Closing an energy window from both sides: 6 electrons in 6 orbitals of acrolein with the three bonds at C3 each 8° out of plane

Acrolein (C₃H₄O, SMILES C=CC=O, with its heavy atoms numbered from the left), with the three bonds at C3 each 8° out of plane. Bond lengths in Å: C1–C2 1.33; C2–C3 1.46; C2–H7 1.08. We keep 6 electrons in 6 localized RHF/6-31G orbitals, and freeze the other 24. Filled in the mean field: 1 = σ(C2–C3), 2 = σ(C2–H7), 3 = π(C1–C2). Empty: 4 = π*(C1–C2), 5 = σ*(C2–C3), 6 = σ*(C2–H7).

H = Σ h_pq E_pq + ½ Σ (pq|rs)(E_pq E_rs − δ_qr E_ps), where E_pq = a_p†a_q + b_p†b_q, and a and b annihilate up and down electrons. Our bounds are for this finite model, defined by these rounded integrals, with h_pq = h_qp, (pq|rs) = (qp|rs) = (rs|pq) and all others zero. Repulsion integrals under 10 were replaced by their mean field. All energies are in millihartree.
h11 = −3089, h22 = −2923, h33 = −2339, h44 = −2074, h55 = −2035, h66 = −2017, h12 = −144, h13 = 5, h15 = −292, h16 = −45, h23 = 2, h25 = −52, h26 = −322, h34 = 422, h45 = −2, h46 = −2, h56 = −6
(11|11) = 719, (11|22) = 408, (11|33) = 385, (11|44) = 390, (11|55) = 651, (11|66) = 413, (22|22) = 692, (22|33) = 375, (22|44) = 393, (22|55) = 418, (22|66) = 646, (33|33) = 437, (33|44) = 456, (33|55) = 383, (33|66) = 372, (44|44) = 501, (44|55) = 393, (44|66) = 391, (55|55) = 640, (55|66) = 424, (66|66) = 654
(12|12) = 16, (13|13) = 24, (14|14) = 21, (15|15) = 153, (16|16) = 18, (23|23) = 19, (24|24) = 25, (25|25) = 21, (26|26) = 159, (34|34) = 135, (35|35) = 14, (36|36) = 12, (45|45) = 19, (46|46) = 17, (56|56) = 22
(11|12) = 13, (11|25) = 32, (11|26) = 99, (11|34) = −113, (22|12) = 20, (22|15) = 93, (22|16) = 28, (22|34) = −113, (33|15) = 66, (33|26) = 76, (33|34) = −12, (33|56) = −17, (44|15) = 82, (44|26) = 87, (44|56) = −16, (55|25) = 23, (55|26) = 105, (55|34) = −109, (66|12) = 13, (66|15) = 99, (66|16) = 21, (66|34) = −110
(12|15) = 12, (12|16) = 14, (12|25) = 15, (12|26) = 10, (12|34) = −13, (12|56) = 14, (13|14) = −21, (13|24) = −12, (13|35) = 12, (13|45) = −18, (14|23) = −10, (14|24) = 13, (14|35) = −14, (14|45) = 19, (14|46) = 10, (15|26) = 41, (15|34) = −37, (15|56) = −10, (16|25) = 12, (16|56) = 18, (23|24) = −21, (23|36) = 13, (23|46) = −16, (24|36) = −15, (24|45) = 11, (24|46) = 18, (25|56) = 18, (26|34) = −38, (26|56) = −12, (35|45) = −15, (36|46) = −14

We want a narrow window on the energy E of the lowest singlet. Is the lower bound or the trial state more at fault? The variational 2-RDM (two-electron reduced density matrix) lower bound, or bootstrap, is a semidefinite program. Its unknowns are the one- and two-body moments (expectation values), and it minimizes ⟨H⟩ under conditions that the true state meets. The moments that it finds, the minimizer, need not be those of any state. They can be taken real, and averaged over spin rotations. We start with the sum rules ⟨N⟩ = 6, ⟨E_pq N⟩ = 6⟨E_pq⟩ and ⟨S²⟩ = 0, and with ⟨O†O⟩ ≥ 0 for every O that removes two electrons (the P condition), adds two (Q) or moves one (G). At each step we try further conditions, going on to larger ones, up to a limit, if none gains much. We shortlist them by their results, and from that list keep the cheapest that gains at least nine tenths as much as the best. We then try some larger trial states, and take the smallest that would gain more than that condition did. As if full CI were out of reach, we allow at most 148 coefficients.

For orbital 1, say, α1 = a1†a1, β1 = b1†b1, α1′ = 1 − α1, n1 = E11, m1 = 2 − n1, S1 is its spin, and z1, s1 and d1 project on zero, single and double occupation. A configuration lists the number of electrons in each orbital. The upper bound comes from a cheap configuration-interaction (CI) trial state, here CI in the configurations 222000, 220200, 202002 and 022020, at −10349.739. Its main configurations, with their weights rounded down, are 222000 95.5%, 220200 3.2%, 202002 0.71%, 022020 0.49%. We start from the minimizer's likeliest configuration, and add others, now and later, in order of their gains in perturbation theory. Numbers are computed in floating point unless they are called proved. Proved bounds are rounded outwards. Unproved energies and gains can be off by 1 in their last digit, as we round them so that they add up. Working uses the printed numbers, an expectation value given without working uses the unrounded moments, and a 0 may be a small number rounded.

Step 1. P, Q and G give −10363.024, which leaves a gap of 13.285. We show a few of the moments, rounded, in units of 10⁻⁴. We mostly pick ones that differ a lot from the trial state's, or that a test below depends on.
moment | meaning | trial state | minimizer
m2m3 | holes in σ(C2–H7) times holes in π(C1–C2) | 0 | 108
m2n4 | holes in σ(C2–H7) times electrons in π*(C1–C2) | 0 | 119
m3n4 | holes in π(C1–C2) times electrons in π*(C1–C2) | 1308 | 1513
n4n6 | electrons in π*(C1–C2) times electrons in σ*(C2–H7) | 0 | 108
E32E64 | electrons from σ(C2–H7) to π(C1–C2) and from π*(C1–C2) to σ*(C2–H7) | 0 | 308
E51E43 | electrons from σ(C2–C3) to σ*(C2–C3) and from π(C1–C2) to π*(C1–C2) | 0 | 543
E62E43 | electrons from σ(C2–H7) to σ*(C2–H7) and from π(C1–C2) to π*(C1–C2) | 0 | 560
Against the trial state, the minimizer changes the terms of H that move no electrons by +14.75. Among the others, it saves most on moving two electrons from σ(C2–H7) and π(C1–C2) to π*(C1–C2) and σ*(C2–H7) (−5.73), then two electrons from σ(C2–C3) and π(C1–C2) to π*(C1–C2) and σ*(C2–C3) (−5.07), then two electrons from σ(C2–C3) and σ(C2–H7) to σ*(C2–C3) and σ*(C2–H7) (−4.28).
With K = n4 + n5 + n6 electrons excited, ⟨K(K − 1)⟩/⟨K⟩ would be 1 for double excitations alone. It is 1.00 in the trial state and 1.39 in the minimizer, whose excitations come in larger bunches.

Erdahl's T1 condition is ⟨O†O + OO†⟩ ≥ 0 for any sum O of products of three annihilators. The three-body terms cancel. T2 is like T1, but for products of a creator followed by two annihilators. The negative eigenvalues of the whole T1 matrix, over spin orbitals, add up to −735 in those units, with most weight on products of the orbitals 234 (9%), 246 (9%), 134 (7%) and 346 (7%). Those of T2 add up to −3708, led by 4†34 (5%), 3†26 (4%), 3†34 (3%) and 4†26 (3%).

To find the numbered tests, we scan thousands of simple inequalities at the minimizer, and pick a few that it breaks, favouring short ones with a large estimated gain.

(1) This tests the amplitude for moving two electrons from σ(C2–H7) and π*(C1–C2) to π(C1–C2) and σ*(C2–H7) with the T1 operators u = a2b4a6, v = a2a4b6 and w = a3a6b6, writing (u,v) for ⟨u†v + vu†⟩.
(u,u) = ⟨α2β4α6 + α2′β4′α6′⟩ = ⟨½ m2 − ¼ m2n4 − ¼ m2n6 + ¼ n4n6 − ⅓ S2·S4 + ⅓ S2·S6 − ⅓ S4·S6⟩ = ½(203) − ¼(119) − ¼(393) + ¼(108) − ⅓(2) + ⅓(−6) − ⅓(−2) = −1.5, which is already impossible
(v,v) = ⟨α2α4β6 + α2′α4′β6′⟩ = ⟨½ m2 − ¼ m2n4 − ¼ m2n6 + ¼ n4n6 + ⅓ S2·S4 − ⅓ S2·S6 − ⅓ S4·S6⟩ = ½(203) − ¼(119) − ¼(393) + ¼(108) + ⅓(2) − ⅓(−6) − ⅓(−2) ≈ 3.8
(w,w) = ⟨α3α6β6 + α3′α6′β6′⟩ = ⟨½ m3 + d6 − ½ m3n6⟩ = ½(761) + 96 − ½(101) = 426
(u,v) = ⟨−a4†b6†b4a6⟩ = ⟨⅔ S4·S6⟩ = ⅔(−2) ≈ −1.3
(u,w) = ⟨−a3†b6†b4a2⟩ = ⟨−⅓ E32E64 − ⅙ E62E34⟩ = −⅓(308) − ⅙(−172) = −74
(v,w) = ⟨a3†a6†a4a2⟩ = ⟨⅙ E32E64 − ⅙ E62E34⟩ = ⅙(308) − ⅙(−172) = 80
For O = 3u − 2v + w, (O,O) = 9(−1.5) + 4(3.8) + 426 − 12(−1.3) + 6(−74) − 4(80) ≈ −321, which is impossible. The trial state gives 398.

(2) This tests the amplitude for moving a pair from π(C1–C2) to π*(C1–C2) with the T2 operators u = E64a3, v = E23a3 and w = E24a4.
(u,u) = ⟨n4 − ½ m3n4 + ½ m3n6 − ½ n4n6 − 2 S4·S6⟩ = 764 − ½(1513) + ½(101) − ½(108) − 2(−2) = 8
(v,v) = ⟨½ m2 + z3 − ½ m2m3⟩ = ½(203) + 374 − ½(108) = 421.5
(w,w) = ⟨1 − ½ m2 − n4 + d4 + ½ m2n4⟩ = 10000 − ½(203) − 764 + 379 + ½(119) = 9573
(u,v) = ⟨½ E32E64⟩ = ½(308) = 154
(u,w) = ⟨−½ E42E63 − ½ E62E43⟩ = −½(491) − ½(560) = −525.5
(v,w) = ⟨½ E43²⟩ = ½(−3746) = −1873
For O = 12u − 8v − w, (O,O) = 144(8) + 64(421.5) + 9573 − 192(154) − 24(−525.5) + 16(−1873) = −9223, which is impossible. The trial state gives 6807. Mixing in 9223/16030 ≈ 58% of the trial state would repair it, so alone it can close at most that much of the gap.

Braces limit O to some orbitals. Three sets in braces give the orbitals for each of O's three factors. Doublet or quartet limits O to that spin.
A condition's cost is its number of Lagrange multipliers: one for an equation or inequality, and r(r + 1)/2 for each spin block with r rows, which makes 2034 for P, Q and G. Its least eigenvalue is that of its matrix at the current minimizer, in the moments' units, with a row for each distinct product of operators. Its gain is the rise in the bound when we add it and solve again.
To search for good orbitals for a type of condition, we estimate the gains of many choices, solve with up to three of the most promising, and list the best. Other candidates may just take the orbitals of a numbered test. In all we solve with 12 conditions, and list 6.
condition | cost | least eigenvalue | gain
(2) alone | 1 | – | 0.425
T1 on {6}{2,3}{4,6} | 24 | −23 | 0.400
quartet T2 on {1,2,6} | 45 | −9.7 | 0.184
T1 on {2,3,4,6} | 220 | −27 | 1.324
T1 on {2,4}{1,2,3}{2,3,4,6} | 423 | −26 | 1.727
T2 on {1,2,6} | 423 | −13 | 0.206
We keep T1 on {2,4}{1,2,3}{2,3,4,6}, and the gap falls to 11.558.

We can also lower the upper bound. The trial state has 4 coefficients, one for each spin-adapted configuration, and we try some with more.
trial state | coefficients | fall in energy
the same CI with 211101, 121110, 112011 and 200202 added | 11 | 6.647
the same CI with 211101, 121110, 112011, 200202, 020220, 202200, 112200 and 002022 added | 15 | 7.806
CI with no singly occupied orbital (DOCI) | 20 | 1.963
CISDT (up to three electrons moved from 222000) | 120 | 7.020
We move to the same CI with 211101, 121110, 112011 and 200202 added, at −10356.386, and the gap falls to 4.911.

Step 2.
moment | meaning | trial state | minimizer
d5 | σ*(C2–C3) doubly occupied | 48 | 70
m1n4 | holes in σ(C2–C3) times electrons in π*(C1–C2) | 13 | 74
m1n5 | holes in σ(C2–C3) times electrons in σ*(C2–C3) | 213 | 281
n4n5 | electrons in π*(C1–C2) times electrons in σ*(C2–C3) | 13 | 70
E51² | a pair from σ(C2–C3) to σ*(C2–C3) | −1351 | −1573
⟨K(K − 1)⟩/⟨K⟩ is 1.21, against 1.02 in the trial state.

The negative eigenvalues of T1 add up to −338, led by 145 (11%), 135 (10%), 345 (9%) and 125 (7%). Those of T2 add up to −1741, led by 4†34 (4%), 3†15 (4%), 5†15 (4%) and 4†15 (4%).

(3) This tests the amplitude for moving two electrons from σ(C2–C3) and π*(C1–C2) to π(C1–C2) and σ*(C2–C3) with the T2 operators u = E31a5, v = E45a5 and w = E13a5.
(u,u) = ⟨m1 − ½ m1m3 − ½ m1n5 + ½ m3n5 − 2 S1·S3⟩ = 149 − ½(66) − ½(281) + ½(69) − 2(−5) = 20
(v,v) = ⟨½ n4 + d5 − ½ n4n5⟩ = ½(750) + 70 − ½(70) = 410
(w,w) = ⟨m3 − ½ m1m3 + ½ m1n5 − ½ m3n5 − 2 S1·S3⟩ = 737 − ½(66) + ½(281) − ½(69) − 2(−5) = 820
(u,v) = ⟨½ E31E54⟩ = ½(252) = 126
(u,w) = ⟨E31²⟩ = 74
(v,w) = ⟨½ E13E54⟩ = ½(11) = 5.5
For O = 10u − 3v − w, (O,O) = 100(20) + 9(410) + 820 − 60(126) − 20(74) + 6(5.5) = −2497, which is impossible. The trial state gives 1540. So alone it can close at most 2497/4037 ≈ 62% of the gap.

(4) W = 2 S1·S5 + S4·S5 vanishes unless σ*(C2–C3) has an unpaired electron. If only orbital 1 has one too, W ≥ −3/2, and if only 4 has, W ≥ −¾. If both have, W is ¾ in the quartet and −¾ ± ½√3 in the doublets. So, rounding down, W ≥ −(13/8) s5.
⟨(13/8) s5 + 2 S1·S5 + S4·S5⟩ = (13/8)(9) + 2(−8) + (−5) ≈ −6.4, which is impossible. The trial state gives 12.3. So alone it can close at most 6.4/18.7 ≈ 34% of the gap.

We can ask that a few orbitals have a positive reduced density matrix, with only the electron numbers and spins that the other orbitals can complete. Its higher moments are new unknowns, shared with any other condition on those orbitals. A density matrix has a row for each allowed state. Higher moments are chosen to make the least eigenvalue as large as possible, even where kept conditions share them.
We solve with 12 conditions, and list 7.
condition | cost | least eigenvalue | gain
(3) alone | 1 | – | 0.237
(4) alone | 1 | – | 0.023
(3) with any coefficients | 6 | −23 | 0.244
T1 on {2,3,4,6} | 220 | −3.6 | 0.088
T2 on {1,2,5} | 423 | −7.0 | 0.235
T1 on {1,2,4}{3,4,5}{1,2,3,5} | 721 | −17 | 1.118
density matrix of {1,2,5,6} | 860 | −0.44 | 1.302
The last addition has cut the gain of T1 on {2,3,4,6} from 1.324 to 0.088. We keep the density matrix of {1,2,5,6}, and the gap falls to 3.609.

trial state | coefficients | fall in energy
the same CI with 020220, 202200, 112200 and 002022 added | 15 | 1.159
the same CI with 020220, 202200, 112200, 002022, 022200, 202020, 110211 and 022002 added | 20 | 1.599
multireference CISD (up to two electrons moved from 222000 or 220200) | 85 | 1.750
CISDT (up to three electrons moved from 222000) | 120 | 0.373
We move to the same CI with 020220, 202200, 112200, 002022, 022200, 202020, 110211 and 022002 added, at −10357.985, and the gap falls to 2.010.

Step 3.
moment | meaning | trial state | minimizer
m1n5 | holes in σ(C2–C3) times electrons in σ*(C2–C3) | 230 | 265
m3n5 | holes in π(C1–C2) times electrons in σ*(C2–C3) | 23 | 64
n4n5 | electrons in π*(C1–C2) times electrons in σ*(C2–C3) | 23 | 65
E51² | a pair from σ(C2–C3) to σ*(C2–C3) | −1434 | −1515
E41E53 | electrons from σ(C2–C3) to π*(C1–C2) and from π(C1–C2) to σ*(C2–C3) | 222 | 311
Against the trial state, the minimizer changes the terms of H that move no electrons by +3.08. Among the others, it saves most on moving a pair from σ(C2–C3) to σ*(C2–C3) (−1.24), then two electrons from σ(C2–C3) and π(C1–C2) to π*(C1–C2) and σ*(C2–C3) (−0.82), then a pair from π(C1–C2) to π*(C1–C2) (−0.69).

The negative eigenvalues of T1 add up to −218, led by 135 (13%), 145 (12%), 345 (11%) and 134 (10%). Those of T2 add up to −1059, led by 4†34 (6%), 3†34 (6%), 4†15 (5%) and 3†15 (4%).

(5) This tests the amplitude for moving two electrons from σ(C2–C3) and π*(C1–C2) to π(C1–C2) and σ*(C2–C3) with the T1 operators u = a1b3a5, v = a3b3a4 and w = a1b1a4.
(u,u) = ⟨α1β3α5 + α1′β3′α5′⟩ = ⟨½ n5 + ¼ m1m3 − ¼ m1n5 − ¼ m3n5 − ⅓ S1·S3 + ⅓ S1·S5 − ⅓ S3·S5⟩ = ½(143) + ¼(60) − ¼(265) − ¼(64) − ⅓(−6) + ⅓(−9) − ⅓(3) = 2.25
(v,v) = ⟨α3β3α4 + α3′β3′α4′⟩ = ⟨½ n4 + z3 − ½ m3n4⟩ = ½(737) + 355 − ½(1441) = 3
(w,w) = ⟨α1β1α4 + α1′β1′α4′⟩ = ⟨½ n4 + z1 − ½ m1n4⟩ = ½(737) + 62 − ½(65) = 398
(u,v) = ⟨a1†a5†a4a3⟩ = ⟨⅙ E13E54 − ⅙ E53E14⟩ = ⅙(15) − ⅙(5) ≈ 1.7
(u,w) = ⟨a5†b3†b1a4⟩ = ⟨⅓ E31E54 + ⅙ E51E34⟩ = ⅓(247) + ⅙(−167) = 54.5
(v,w) = ⟨a3†b3†b1a1⟩ = ⟨½ E31²⟩ = ½(74) = 37
For O = 6u + 3v − w, (O,O) = 36(2.25) + 9(3) + 398 + 36(1.7) − 12(54.5) − 6(37) ≈ −309, which is impossible. The trial state gives 112.

(6) This tests the amplitude for moving two electrons from σ(C2–C3) and π*(C1–C2) to π(C1–C2) and σ*(C2–C3) with the T2 operators u = E45a1, v = E31a1 and w = E54a1.
(u,u) = ⟨n5 + ½ m1n4 − ½ m1n5 − ½ n4n5 − 2 S4·S5⟩ = 143 + ½(65) − ½(265) − ½(65) − 2(−5) = 20.5
(v,v) = ⟨½ m3 + z1 − ½ m1m3⟩ = ½(732) + 62 − ½(60) = 398
(w,w) = ⟨n4 − ½ m1n4 + ½ m1n5 − ½ n4n5 − 2 S4·S5⟩ = 737 − ½(65) + ½(265) − ½(65) − 2(−5) = 814.5
(u,v) = ⟨½ E31E54⟩ = ½(247) = 123.5
(u,w) = ⟨E54²⟩ = 61
(v,w) = ⟨½ E13E54⟩ = ½(15) = 7.5
For O = 13u − 4v − w, (O,O) = 169(20.5) + 16(398) + 814.5 − 104(123.5) − 26(61) + 8(7.5) = −3723, which is impossible. The trial state gives 2463.

We solve with 10 conditions, and list 6.
condition | cost | least eigenvalue | gain
T1 on {1,3}{1,3}{4,5} | 39 | −10 | 0.387
quartet T2 on {1,3,4,5} | 300 | −13 | 0.553
density matrices of {1,3,5}, {1,4,5} and {1,4,6} | 315 | −0.41 | 0.122
T2 on {1,4,6} | 423 | −2.2 | 0.036
T1 on {1,2,4}{3,4,5}{1,2,3,5} | 721 | −15 | 0.833
density matrix of {1,3,4,5} | 860 | −0.63 | 0.777
We keep T1 on {1,2,4}{3,4,5}{1,2,3,5}, and the gap falls to 1.177.

trial state | coefficients | fall in energy
the same CI with 112020, 112002, 101112 and 220020 added | 25 | 0.251
CI with a fixed number of electrons in each group of orbitals (2 in {1,5}, 2 in {2,6}, 2 in {3,4}) | 37 | −0.599
CISD (up to two electrons moved from 222000) | 55 | −1.282
CI with at most two singly occupied orbitals | 110 | −5.829
The condition gained more, so the trial state stays.

Step 4. The unit is now 10⁻⁵.
moment | meaning | trial state | minimizer
d4 | π*(C1–C2) doubly occupied | 3437 | 3513
m2 | holes in σ(C2–H7) | 1801 | 1915
S1·S2 | spin correlation of σ(C2–C3) and σ(C2–H7) | −53 | −80
S4·S6 | spin correlation of π*(C1–C2) and σ*(C2–H7) | −131 | −155
E62E43 | electrons from σ(C2–H7) to σ*(C2–H7) and from π(C1–C2) to π*(C1–C2) | 5411 | 6058

The negative eigenvalues of T1 add up to −584, led by 236 (11%), 145 (10%), 345 (9%) and 234 (8%). Those of T2 add up to −3116, led by 4†34 (8%), 3†34 (8%), 3†15 (3%) and 4†46 (3%).

(7) An odd number of electrons in σ*(C2–C3) leaves a net spin. With Y = n5 − 1 and T = 2 S4 + S5 + 2 S6, Y + 2Tz is odd, so its square is at least 1, and averaging over rotations gives 3Y² + 4T² ≥ 3.
⟨Y²⟩ = ⟨1 − n5 + 2 d5⟩ = 100000 − 1365 + 2(559) = 99753
⟨T²⟩ = ⟨3 s4 + ¾ s5 + 3 s6 + 4 S4·S5 + 8 S4·S6 + 4 S5·S6⟩ = 3(316) + ¾(247) + 3(298) + 4(−107) + 8(−155) + 4(−56) ≈ 135
⟨3Y² + 4T² − 3⟩ = 3(99753) + 4(135) − 300000 = −201, which is impossible. The trial state gives 604. So alone it can close at most 201/805 ≈ 25% of the gap.

T2′ extends T2 by letting each of its two squares add its own single annihilators, on any of the same orbitals, to O.
We solve with 17 conditions, and list 9. From a long list like this one we also drop some at random, but never the best of all.
condition | cost | least eigenvalue | gain
(7) alone | 1 | – | 0.008
quartet T2 on {1,2,3,5} | 300 | −15 | 0.062
density matrices of {1,2,3}, {1,4,6}, {2,3,5} and {4,5,6} | 420 | −1.6 | 0.033
density matrix of {1,3,4,5} | 860 | −0.86 | 0.101
T1 on {2,3,5}{4,5,6}{1,3,5,6} | 1299 | −24 | 0.087
density matrices of {1,2,3,5} and {1,4,5,6} | 1720 | −0.77 | 0.119
all of T1 | 2695 | −39 | 0.326
T2′ on {1,2,3,5} | 2928 | −20 | 0.062
T2 on {1,2,3}†{3,4,5}{1,2,3,6} | 2976 | −30 | 0.120
We keep all of T1, and the gap falls to 0.851.

trial state | coefficients | fall in energy
the same CI with 112020, 112002, 101112 and 220020 added | 25 | 0.251
the same CI with 112020, 112002, 101112, 220020, 011121, 220002, 122001 and 120210 added | 30 | 0.365
multireference CISD (up to two electrons moved from 222000 or 220200) | 85 | 0.151
multireference CISD (up to two electrons moved from 222000, 220200 or 202002) | 112 | 0.403
We move to the same CI with 112020, 112002, 101112, 220020, 011121, 220002, 122001 and 120210 added, at −10358.350, and the gap falls to 0.486.

Step 5. The unit is now 10⁻⁴.
moment | meaning | trial state | minimizer
m2 | holes in σ(C2–H7) | 184 | 190
m3 | holes in π(C1–C2) | 714 | 722
n4 | electrons in π*(C1–C2) | 719 | 728
E43² | a pair from π(C1–C2) to π*(C1–C2) | −3616 | −3637
E62E43 | electrons from σ(C2–H7) to σ*(C2–H7) and from π(C1–C2) to π*(C1–C2) | 556 | 598
Against the trial state, the minimizer changes the terms of H that move no electrons by +1.24. Among the others, it saves most on moving two electrons from σ(C2–H7) and π(C1–C2) to π*(C1–C2) and σ*(C2–H7) (−0.30), then a pair from π(C1–C2) to π*(C1–C2) (−0.28), then two electrons from σ(C2–C3) and π(C1–C2) to π*(C1–C2) and σ*(C2–C3) (−0.24).

The whole T1 matrix has hardly any negative part. The negative eigenvalues of T2 add up to −110, led by 4†34 (14%), 3†34 (10%), 4†44 (4%) and 3†13 (3%).

Three-positivity is ⟨O†O⟩ ≥ 0 for every O with terms of degree one and three, with the three-body moments as new unknowns.
We solve with 13 conditions, and list 8.
condition | cost | least eigenvalue | gain
density matrices of {1,2,3}, {1,2,4}, {1,3,4} and {1,3,5} | 420 | 0 | 0.000
density matrix of {1,4,5,6} | 860 | −0.04 | 0.050
three-positivity on {1,2,3} | 1094 | 0.18 | 0.000
quartet T2 on {1,2,4,5,6} | 1275 | −1.1 | 0.036
density matrices of {1,2,3,5} and {1,4,5,6} | 1720 | −0.04 | 0.067
T2 on {1,2,3}†{3,4,5}{1,2,3,6} | 2976 | −2.1 | 0.045
T2′ on {1,3,5,6}†{2,3,4,5}{1,3,4,5,6} | 10912 | −2.0 | 0.104
all of T2′ | 30201 | −12 | 0.335
We keep all of T2′, and the gap falls to 0.151.

trial state | coefficients | fall in energy
the same CI with 221100 and 000222 added | 32 | 0.023
the same CI with 221100, 000222, 210201 and 212010 added | 34 | 0.040
the same CI with 221100, 000222, 210201, 212010, 200220, 121101, 012012 and 211110 added | 40 | 0.061
multireference CISD (up to two electrons moved from 222000, 220200 or 202002) | 112 | 0.038
The condition gained more, so the trial state stays.

We stop here, as the gap is under 0.3.

These five additions cost 34900. Leaving out each addition in turn would lose 0.000, 0.002, 0.000, 0.000 and 0.335. So all of T1, for one, could now be dropped. For comparison, with the last trial state, P, Q and G would leave 0.697 with all of T1 at a cost of 2695, or 0.153 with all of T2′ at a cost of 30201.

For the conditions that we kept, the Lagrange multipliers write H as a constant plus terms with nonnegative expectation values (a sum-of-squares certificate, too long to print). Rounding them and the trial state, checking in exact arithmetic and rounding the result outwards proves −10358.501 ≤ E ≤ −10358.349.
Evaluating the certificate in the trial state shows where the remaining gap is, rounded so as to add up: 0.002 in P, 0.002 in Q, 0.026 in G, 0.007 in the density matrix of {1,2,5,6}, 0.001 in all of T1 and 0.113 in all of T2′. The other conditions have under 0.001 each. Full CI, which is affordable here, gives −10358.460, so 0.110 of the gap is the trial state's own error.